Rabi-coupled bosons on the Laves graph at filling 1/2

Each site of the infinite Laves graph (the cubic (10,3)-a net) holds any number of bosons a and b, with n = n_a + n_b. A site has 3 neighbours.
H = −Σ_⟨ij⟩ K_ij + Σ u_i, with K_ij = a_i†a_j + b_i†b_j + h.c. and u = 15n_a(n_a − 1) + 15n_b(n_b − 1) + 60n_a n_b − (3/2)(a†b + b†a).
Bound e, the lowest energy per site at mean density ⟨n⟩ = 1/2.

Bounds and percentage ranges are rounded outwards (lower ends down, upper ends up). Gaps and other percentages come from the printed numbers.

Anderson's bound writes H as a sum of overlapping cluster Hamiltonians h, each at least its lowest level. Single bonds need no chemical potential here. Each h conserves N = Σ n, so small N can be diagonalized (levels at or near the minimum are rounded down, to certified floors). For the tail of large N, h is bounded by a sum of one-site floors, since ±K_ij ≤ n_i + n_j, and minimizing over the composition, with a†b + b†a ≤ n, gives u ≥ 15n² − (33/2)n.
A bond has h = −K₁₂ + (1/3)(u₁ + u₂). On |b, b⟩, |a, b⟩, |a, a⟩, |b², 0⟩, |ab, 0⟩, |a², 0⟩ (symmetrized) it is [0, −½√2, 0, −2, 0, 0; −½√2, 0, −½√2, 0, −2, 0; 0, −½√2, 0, 0, 0, −2; −2, 0, 0, 10, −½√2, 0; 0, −2, 0, −½√2, 20, −½√2; 0, 0, −2, 0, −½√2, 10]. For N = 0…2 the lowest levels are 0, −1.5001, −1.292. For whole n the floor is 5n² − 6.5n ≥ 8n − 9.5 on each end, so h ≥ 8N − 19, which is at least 5 from N = 3 on. So e ≥ 3/2 × (−1.5001) ≥ −2.251.

For the star of bonds around a site, let h be 0.52u + 0.96n at the centre, plus the mean of 0.48u + 0.86n − 1.5K over its 3 neighbours. For N = 0…4 the lowest levels are 0, −0.755, −0.9067, −0.774, 0.017. For whole n the floor is 7.8n² − 9.12n ≥ 5n − 6.32 on the centre and 2.4n² − (214/75)n ≥ 5n − 458/75 on each of 3 tips, so h ≥ 5N − 24.64, which is at least 0.36 from N = 5 on. The stars add up to H with u replaced by u + 1.82n, so e ≥ −0.91 − 0.9067 ≥ −1.817.

Trial states bound e from above. The best Gutzwiller product of one-site states that was found has probabilities P(0), P(1), … ≈ 0.502, 0.497, 0.001, <0.001, … with |⟨a⟩| = 0.38 and |⟨b⟩| = 0.38. From its unrounded amplitudes, on-site energy −0.6921 and hopping −0.8648 give e ≤ −1.556. Products of clusters of 2 sites, holding 1/3 of the bonds, give −1.587. Those of 4 sites, holding 1/2 of the bonds, give −1.603.

In the table, a cluster's bonds first have equal weights within a class, each with its share of its ends. Then each u, n and bond gets its own weight. The chemical potential is optimized for every entry. Sectors up to the listed N are certified one by one, on symmetric states, which hold the lowest level by Perron–Frobenius. A double star is a bond and every bond that touches it. Gaps from the reweighted bounds to −1.603 are relative to T = 0.910, the size of the hopping energy in the cluster product.
clusters | sites | N ≤ | states in the largest sector | e ≥ (equal) | e ≥ (reweighted) | gap | seconds
bonds | 2 | 18 | 670 | −2.251 | −2.251 | 71% | 0.2
pairs of adjacent bonds | 3 | 5 | 136 | −1.863 | −1.863 | 29% | 0.09
stars | 4 | 6 | 386 | −1.817 | −1.817 | 24% | 0.2
double stars | 6 | 9 | 26520 | −1.771 | −1.753 | 16% | 7

Once averaged over the lattice's symmetries, a state has the same ⟨n⟩, ⟨u⟩ and ⟨K⟩ throughout each class, and reweighting exploits that. The optimum of the equally weighted double stars has these uncertified averages:
part | averages | its best share of the class's u or K
α: 2 sites of degree 3 | ⟨n⟩ = 0.50, ⟨u⟩ = −0.692 | 0.67
β: 4 sites of degree 1 | ⟨n⟩ = 0.50, ⟨u⟩ = −0.697 | 0.33
1 bond α–α | ⟨K⟩ = 0.58 | 0.34
4 bonds α–β | ⟨K⟩ = 0.75 | 0.66
After reweighting, ⟨u⟩ = −0.692 on sites and ⟨K⟩ = 0.71 on bonds. Leaving the weights of n, of u or of the bonds unoptimized gives −1.754, −1.754 or −1.771. With all weights free, also making equivalent sites agree on every P(n) up to n = 4 adds nothing visible. At the reweighted optimum (−1.753) the 6-site cluster has N = 3, and P(n) ≈ 0.502, 0.497, 0.001, <0.001, … on a site of degree 3, against 0.502, 0.497, 0.001, <0.001, … in the cluster product. Thus −1.753 ≤ e ≤ −1.603, and the Gutzwiller bound is too high by 5.1% to 22% of T.

With the hopping scaled by s, using reweighted stars:
s | e ≥ | Gutzwiller e ≤
1/4 | −1.005 | −0.940
1/2 | −1.268 | −1.139
3/4 | −1.539 | −1.344
5/4 | −2.102 | −1.776
3/2 | −2.393 | −2.003
2 | −2.992 | −2.479
As e is concave in s, the true hopping energy at s = 1 is at least (−2.992 + 1.603)/1 = −1.389 and at most (−1.603 + 1.005)/0.75 < −0.797.